Young-diagram inequalities for an SU(3) strip with three sites, two triangles and two squares per cell

For each n ∈ ℤ, the sites aₙ, bₙ and cₙ have three states (colours), P swaps two sites, and

H = Σₙ [P(aₙ, bₙ) + P(bₙ, cₙ) + 2 [P(aₙ, aₙ₊₁) + P(cₙ, cₙ₊₁)] + P(aₙ, bₙ₊₁) + P(bₙ, cₙ₊₁) + P(cₙ, aₙ₊₂)].

Bound the ground-state energy per cell, e, in exact rationals.

Bounds are rounded outwards (lower ones down, upper ones up), but values after ≈ are rounded to the nearest. The gap and percentages come from the printed bounds.

Averaged over n, let x = ⟨P(aₙ, bₙ) + P(bₙ, cₙ)⟩/2, y = ⟨P(aₙ, aₙ₊₁) + P(cₙ, cₙ₊₁)⟩/2, z = ⟨P(aₙ, bₙ₊₁) + P(bₙ, cₙ₊₁)⟩/2 and u = ⟨P(cₙ, aₙ₊₂)⟩, so that e = 2x + 4y + 2z + u. A block here is two groups of sites, with one coupling inside each and one between them. The sum P(A) of all swaps in a group equals Σ(column − row) over the boxes of its Young diagram, which has at most three rows and is written by row lengths. The swaps across are P(A; B) = P(A ∪ B) − P(A) − P(B), and α⊗β → γ gives the diagrams of A, B and A ∪ B. A block's lowest level, averaged over its images under the lattice's symmetries, is a linear inequality on the means, and a linear program combines these.

Single bonds give x ≥ −1, y ≥ −1, z ≥ −1 and u ≥ −1, so e ≥ −2 − 4 − 2 − 1 = −9. Such blocks of three gain nothing in x, y, z and u alone.

Blocks of four sites:
- P(a₁, b₂, a₃; a₂) is least for [21]⊗[1] → [211], at −2 − 0 = −2, so x + 2y ≥ −2 (the last optimum had −3).
- P(a₁, c₂; b₁, b₂) is least for [11]⊗[2] → [211], at −2 + 1 − 1 = −2, tied with [2]⊗[11] → [211] and [2]⊗[2] → [22], so x + z ≥ −1 (was −2).
- P(a₁, a₃, b₃; a₂) is least for [21]⊗[1] → [211], at −2 − 0 = −2, so 2y + z ≥ −2 (was −3).
- P(c₁, a₄; c₂, a₃) is least for [11]⊗[2] → [211], at −2 + 1 − 1 = −2, tied with [2]⊗[11] → [211] and [2]⊗[2] → [22], so y + u ≥ −1 (was −2).
Then e = (3/4)(x + 2y) + (5/4)(x + z) + (3/4)(2y + z) + (y + u) ≥ −3/2 − 5/4 − 3/2 − 1 = −21/4 = −5.25. An optimal point is x = −1/2, y = −3/4, z = −1/2, u = −1/4.

Blocks of five sites:
- P(a₁, b₂, a₃, b₃; a₂) is least for [22]⊗[1] → [221], at −2 − 0 = −2, tied with [31]⊗[1] → [311], so x + 2y + z ≥ −2 (was −5/2).
Then e = (3/2)(x + 2y + z) + (1/2)(x + z) + (y + u) ≥ −3 − 1/2 − 1 = −9/2 = −4.5. An optimal point is x = −1/2, y = −1/2, z = −1/2, u = −1/2.

Blocks of six sites:
- P(b₁, c₁, b₂, c₃, a₄; c₂) is least for [32]⊗[1] → [321], at 0 − 2 = −2, tied with [41]⊗[1] → [411], so x + 2y + z + u ≥ −2 (was −5/2).
Then e = (x + 2y + z) + (x + 2y + z + u) ≥ −2 − 2 = −4. An optimal point is x = 0, y = −1, z = 0, u = 0.

All two-group blocks of up to six among nine consecutive sites (ordered a₁, b₁, c₁, a₂, …), with 16 unknowns, stay at −4.

From above, take products of antisymmetrized blocks. A swap is −1 inside one, and between blocks its mean is the chance of equal colours. Periods of 1, 2, 3 and 4 cells were searched.
- Single sites, repeated every two cells: give colour 1 to a₁, c₂, colour 2 to b₁, b₂ and colour 3 to c₁, a₂. Then x = 0, y = 0, z = 0 and u = 0, so e ≤ 0.
- Pairs, repeated every four cells: antisymmetrize a₁a₂ in colours {1, 2}, c₁c₂ in colours {1, 2}, a₃a₄ in colours {1, 3} and c₃c₄ in colours {1, 3}; give colour 2 to b₃, b₄ and colour 3 to b₁, b₂. Then x = 0, y = (−4×1 + 4×1/4)/8 = −3/8, z = (4×0 + 4×1/2)/8 = 1/4 and u = 1/4, so e ≤ −3/4 = −0.75.
- Up to three sites, repeated every two cells: antisymmetrize a₁a₂b₂ in a singlet and b₁c₁c₂ in a singlet. Then x = (2×1/3 − 2×1)/4 = −1/3, y = (−2×1 + 2×1/3)/4 = −1/3, z = (−2×1 + 2×1/3)/4 = −1/3 and u = 1/3, so e ≤ −7/3 ≈ −2.3333.

Numerically, weighted clusters of 9 sites certify e ≥ −4.222 (0.7 s for the best cluster tried), and a matrix-product state of bond dimension 32 certifies e ≤ −3.264 (8 s). The gap between the rational bounds −4 and −7/3 is 1.67, about 27% of the best upper bound's depth below the infinite-temperature energy of 3.

The matrix-product state has x = −0.469, y = −0.433, z = −0.378 and u = 0.163 (uncertified).

With coupling J on the x, z and u bonds, e = 2Jx + 4y + 2Jz + Ju. The inequalities above give:

J | optimal x, y, z, u | e ≥
0 to 1 | 0, −1, 0, 0 | −4
1 to 2 | 0, −1/2, −1, 0 | −2 − 2J
2 to 8 | 0, 0, −1, −1 | −3J